Casimir inequalities for a spin-(½, 1, ½, ½, 1, ½) Heisenberg strip with six sites, one triangle and one pendant spin per cell

Each cell n ∈ ℤ has spins aₙ, bₙ, cₙ, dₙ, fₙ and gₙ of lengths ½, 1, ½, ½, 1 and ½ (ħ = 1), and

H = Σₙ [aₙ·bₙ + bₙ·cₙ + aₙ·cₙ + bₙ·dₙ + cₙ·fₙ + fₙ·aₙ₊₁ + dₙ·gₙ].

Bound the ground-state energy per cell, e, in exact rationals by adding angular momenta.

Bounds and percentage ranges are rounded outwards (lower ends down, upper ends up), but a fraction's decimal after ≈ is rounded to the nearest. The gap and percentages come from the printed bounds.

Averaged over n, let x = ⟨aₙ·bₙ + bₙ·cₙ⟩/2, y = ⟨aₙ·cₙ⟩, z = ⟨bₙ·dₙ⟩, u = ⟨cₙ·fₙ + fₙ·aₙ₊₁⟩/2 and v = ⟨dₙ·gₙ⟩, so that e = 2x + y + z + 2u + v. A block here is two groups of spins, with one coupling inside each and one between them. The pairs in a group of total length A add up to [A(A + 1) − Σs(s + 1)]/2, and groups of lengths A ≥ B have a scalar product in [−B(A + 1), AB]. A block's lowest level, averaged over its images under the lattice's symmetries, is a linear inequality on the means, and a linear program combines these.

Single bonds give x ≥ −1, y ≥ −3/4, z ≥ −1, u ≥ −1 and v ≥ −3/4, so e ≥ −2 − 3/4 − 1 − 2 − 3/4 = −13/2 = −6.5.

Blocks of three spins:
- With a₁ + c₁ of length 0 or 1, b₁·(a₁ + c₁) + 2 a₁·c₁ is at least 0 − 3/2 = −3/2 or −2 + 1/2 = −3/2, so x + y ≥ −3/4 (the last optimum had −7/4).
- c₁·(b₁ + f₁) ≥ −½×(2 + 1), so x + u ≥ −3/2 (was −2).
- d₁·(b₁ + g₁) ≥ −½×(3/2 + 1), so z + v ≥ −5/4 (was −7/4).
Then e = (x + y) + (x + u) + (z + v) + u ≥ −3/4 − 3/2 − 5/4 − 1 = −9/2 = −4.5. An optimal point is x = −1/2, y = −1/4, z = −1, u = −1, v = −1/4. Such blocks of four, five or six gain nothing in x, y, z, u and v alone.

Bring in the uncoupled p = ⟨bₙ·fₙ + fₙ·bₙ₊₁⟩/2 and q = ⟨aₙ·fₙ + fₙ·cₙ₊₁⟩/2, which must cancel in the end:
- With a₁ + b₁ + f₁ of length ½, 3/2 or 5/2, 5 c₁·(a₁ + b₁ + f₁) + a₁·b₁ + a₁·f₁ + b₁·f₁ is at least −15/4 − 2 = −23/4, −25/4 − 1/2 = −27/4 or −35/4 + 2 = −27/4, so 6x + 5y + 5u + p + q ≥ −27/4.
- With a₁ + b₁ of length ½ or 3/2, −3 f₁·(a₁ + b₁) + 2 a₁·b₁ is at least −3/2 − 2 = −7/2 or −9/2 + 1 = −7/2, so 2x − 3p − 3q ≥ −7/2.
Then e = (1/5)(6x + 5y + 5u + p + q) + (2/3)(x + u) + (1/15)(2x − 3p − 3q) + (z + v) + (1/3)u ≥ −27/20 − 1 − 7/30 − 5/4 − 1/3 = −25/6 ≈ −4.1667. An optimal point is x = −1/2, y = 1/12, z = −1/2, u = −1, v = −3/4, p = 1, q = −1/6.

Bring in the uncoupled r = ⟨fₙ·fₙ₊₁⟩, which must cancel in the end:
- With b₁ + f₁ of length 0, 1 or 2, 4 c₁·(b₁ + f₁) + b₁·f₁ is at least 0 − 2 = −2, −4 − 1 = −5 or −6 + 1 = −5, so 4x + 4u + p ≥ −5.
- With f₁ + a₂ and c₂ + f₂ of lengths (½, ½), (½, 3/2), (3/2, ½) or (3/2, 3/2), −3 (f₁ + a₂)·(c₂ + f₂) + f₁·a₂ + 3 c₂·f₂ is at least −3/4 − 1 − 3 = −19/4, −9/4 − 1 + 3/2 = −7/4, −9/4 + 1/2 − 3 = −19/4 or −27/4 + 1/2 + 3/2 = −19/4, so −3y + 4u − 6q − 3r ≥ −19/4.
- With f₁ + f₂ of length 0, 1 or 2, −2 b₂·(f₁ + f₂) + f₁·f₂ is at least 0 − 2 = −2, −2 − 1 = −3 or −4 + 1 = −3, so −4p + r ≥ −3.
Then e = (13/60)(6x + 5y + 5u + p + q) + (1/6)(4x + 4u + p) + (1/60)(2x − 3p − 3q) + (1/36)(−3y + 4u − 6q − 3r) + (z + v) + (5/36)u + (1/12)(−4p + r) ≥ −117/80 − 5/6 − 7/120 − 19/144 − 5/4 − 5/36 − 1/4 = −33/8 = −4.125. An optimal point is x = −7/16, y = 0, z = −1, u = −1, v = −1/4, p = 3/4, q = 1/8, r = 0.

All two-group blocks of up to six among seven consecutive spins (ordered a₁, b₁, c₁, d₁, f₁, g₁, a₂, …), with 27 unknowns, stay at −33/8. The uncoupled p, q and r were picked with hindsight, by trying subsets of the means in this program's certificate.

From above, take products of blocks in which two groups at full length are coupled to their least total spin. The projection theorem gives the moments, and a bond between blocks has their product. Periods of 1 and 2 cells were searched.
- Single spins, repeated every cell: point a₁, c₁, d₁ up and b₁, f₁, g₁ down. Then x = −1/2, y = 1/4, z = −1/2, u = −1/2 and v = −1/4, so e ≤ −5/2 = −2.5.
- Pairs, repeated every cell: couple b₁ with a₁ to total spin ½, pointing up, so that ⟨a₁·b₁⟩ = −1, ⟨bᶻ₁⟩ = 2/3 and ⟨aᶻ₁⟩ = −1/6; likewise f₁ with c₁, pointing up; couple d₁ with g₁ to a singlet, so that ⟨d₁·g₁⟩ = −3/4. Then x = (−1 − 1/9)/2 = −5/9, y = 1/36, z = 0, u = (−1 − 1/9)/2 = −5/9 and v = −3/4, so e ≤ −53/18 ≈ −2.9444.
- Up to five spins, repeated every two cells: couple b₁ + g₁ (spin 3/2) with a₁ + d₁ (spin 1) to total spin ½, pointing up, so that, for example, ⟨a₁·b₁⟩ = −5/6, ⟨a₁·g₁⟩ = −5/12, ⟨bᶻ₁⟩ = 5/9, ⟨gᶻ₁⟩ = 5/18 and ⟨aᶻ₁⟩ = −1/6; couple c₁ + a₂ (spin 1) with f₁ to a singlet, so that, for example, ⟨c₁·f₁⟩ = −1; couple b₂ + f₂ + g₂ (spin 5/2) with c₂ + d₂ (spin 1) to total spin 3/2, pointing up, so that, for example, ⟨b₂·c₂⟩ = −7/10, ⟨c₂·g₂⟩ = −7/20, ⟨bᶻ₂⟩ = 21/25, ⟨gᶻ₂⟩ = 21/50 and ⟨cᶻ₂⟩ = −3/10. Then x = (−5/6 + 2×0 − 7/10)/4 = −23/60, y = 0, z = (−5/6 − 7/10)/2 = −23/30, u = (−2×1 − 7/10 − 7/50)/4 = −71/100 and v = (−5/12 − 7/20)/2 = −23/60, so e ≤ −1001/300 ≈ −3.3367.

Numerically, locally translation-invariant density matrices on 9 spins certify e ≥ −3.952 (0.3 s for the best cluster tried), and a matrix-product state of bond dimension 32 certifies e ≤ −3.912 (0.6 s). The gap between the rational bounds −33/8 and −1001/300 is 0.788, about 20% of |e| ≈ 3.912. By the numerical bounds, the rational lower bound's own error is 21 to 28% of that gap.

The matrix-product state has x = −0.5737, y = 0.0822, z = −0.7345, u = −0.8187, v = −0.4755, p = 0.7074, q = −0.1477 and r = 0.3788 (uncertified). Its excess over −33/8 is the sum of each inequality's slack times its multiplier:

inequality | slack | multiplier | product
6x + 5y + 5u + p + q ≥ −27/4 | 0.1850 | 13/60 | 0.0401
4x + 4u + p ≥ −5 | 0.1378 | 1/6 | 0.0230
2x − 3p − 3q ≥ −7/2 | 0.6735 | 1/60 | 0.0112
−3y + 4u − 6q − 3r ≥ −19/4 | 0.9784 | 1/36 | 0.0272
z + v ≥ −5/4 | 0.0400 | 1 | 0.0400
u ≥ −1 | 0.1813 | 5/36 | 0.0252
−4p + r ≥ −3 | 0.5492 | 1/12 | 0.0458

These products, from the rounded means, add up to 0.2125.

With coupling J on the v bonds, e = 2x + y + z + 2u + Jv. Leaving out the uncoupled pairs, the inequalities above give:

J | optimal x, y, z, u, v | e ≥
0 to 1 | −1/2, −1/4, −1, −1, −1/4 | −17/4 − (1/4)J
1 to 4 | −1/2, −1/4, −1/2, −1, −3/4 | −15/4 − (3/4)J